Density-matrix conditions for cyclooctatetraene in the Hubbard model

The molecule is C₈H₈, with the SMILES C1=CC=CC=CC=C1. Its eight carbons, numbered in that order, have one π orbital each, and the eight bonds are 1–2–…–8 and 1–8. The Hamiltonian is H = −t Σ hᵢⱼ + U Σ nᵢ↑nᵢ↓, where hᵢⱼ = Σσ (c†ᵢσ cⱼσ + h.c.) hops along a bond. Here t = 1 and U = 3, so energies are in units of t.

We bound E₀, the lowest energy of this finite lattice model with eight π electrons and any spin, by minimizing ⟨H⟩ under conditions that every two-electron density matrix obeys. The dual solutions are verified in interval arithmetic.

Bounds are rounded outwards (lower ones down, upper ones up, after a tiny safety margin that can shift even round values). Gaps, gains and their percentages come from the printed numbers.

The Hückel levels are ±2, ±1.414 (twice) and 0 (twice), so eight free electrons leave an open shell, with two in the two orbitals at 0. The best determinant found, which breaks spin symmetry with |n↑ − n↓| up to 0.64, gives E₀ ≤ −4.736 and a Lanczos vector of spin 0 over 4900 determinants gives E₀ ≤ −5.466, a correlation energy of 0.730.

Averaged over spin rotations and the 16 permutations of the atoms that preserve H, the one- and two-electron density matrices have 100 distinct entries, which fix ⟨H⟩ and are tied by ⟨Σnᵢ⟩ = 8 and ⟨c†c(Σnᵢ − 8)⟩ = 0. Condition D asks for ⟨A†A⟩ ≥ 0 for every combination A of products cc, which gives blocks of 36 singlet and 28 triplet pairs. Alone, it lets all 28 electron pairs take the ground state of two electrons with the one-body terms divided by 7. That energy is at least −0.5317 for a singlet and −0.4878 for a triplet, so E₀ ≥ 28×(−0.5317) = −14.8876. This puts 6.61 electrons in one orbital.

Q does the same for c†c†, and G for c†c less a constant, with 64 charge and 64 spin operators. T1 and T2 ask for ⟨A†A + AA†⟩ ≥ 0 with A made of ccc or of c†cc, in which three-electron terms cancel; T2 has 512 spin-½ and 224 spin-3/2 operators. Symmetry splits the blocks further.

conditions | largest block | seconds | E₀ ≥ | gap/correlation energy
DQ | 12 | 0.2 | −6.910 | 198%
DG | 16 | 0.3 | −5.764 | 41%
DQG | 16 | 0.5 | −5.722 | 35%
DQG + T1 | 42 | 1.2 | −5.581 | 16%
DQG + T2 terms within a bond | 16 | 0.5 | −5.722 | 35%
DQG + T2 terms on any two atoms | 44 | 0.8 | −5.653 | 26%
DQG + T1 + T2 | 128 | 8.5 | −5.527 | 8.4%

The optima found violate the missing conditions by these lowest eigenvalues, for A with a unit vector of coefficients over distinct products of spin orbitals.

optimum | Q (singlet, triplet) | G (charge, spin) | T1 (spin ½, 3/2) | T2 (spin ½, 3/2)
D | −2.6, −2.6 | −5.5, −20 | −2.9, −2.9 | −20, −20
DQ | imposed | −0.52, −0.29 | −0.13, −0.058 | −0.52, −0.36
DG | −0.042, −0.015 | imposed | −0.043, −0.035 | −0.067, −0.058
DQG | imposed | imposed | −0.026, −0.014 | −0.045, −0.029
DQG + T1 | imposed | imposed | imposed | −0.011, −0.0099

A most violated T2 operator at the DQG optimum has 0%, 17% and 83% of its weight on one, two and three atoms. Of the 0.195 that T1 and T2 gain together, T1 alone brings 72% and T2 within bonds 0%. Taking one block out of DQG lowers its unrounded bound by 0.215 for G's spin block, 0.065 for G's charge block, 0.032 for D's singlets and 0.032 for Q's singlets, and by under 0.001 for D's triplets or Q's triplets. Some of the uncertified optimal moments compare with the symmetry-averaged trial state's as follows.

moment | DQ | DQG | all five | trial state
⟨n₁↑n₁↓⟩ | 0.068 | 0.110 | 0.118 | 0.122
⟨h₁₂⟩ | 1.067 | 1.045 | 1.046 | 1.049
⟨S₁·S₂⟩ | −0.548 | −0.325 | −0.310 | −0.307
natural occupation 3 | 1.884 | 1.851 | 1.850 | 1.852
natural occupation 4 | 1.000 | 1.000 | 0.999 | 1.000
natural occupation 5 | 1.000 | 1.000 | 0.999 | 1.000
natural occupation 6 | 0.116 | 0.149 | 0.150 | 0.148

As U varies, the first three rungs give these lower bounds.

U | best determinant | trial spin | E₀ ≤ | DQ | DG | DQG | last gap/correlation energy
−4 | −19.748 | 0 | −20.603 | −112.001 | −20.991 | −20.941 | 40%
1 | −7.821 | 0 | −7.952 | −8.345 | −8.014 | −8.004 | 40%
2 | −6.126 | 0 | −6.568 | −7.523 | −6.747 | −6.720 | 34%
4 | −3.748 | 0 | −4.603 | −6.420 | −4.995 | −4.941 | 40%
8 | −1.968 | 0 | −2.666 | −5.100 | −3.161 | −3.106 | 63%
16 | −0.996 | 0 | −1.391 | −3.724 | −1.769 | −1.737 | 88%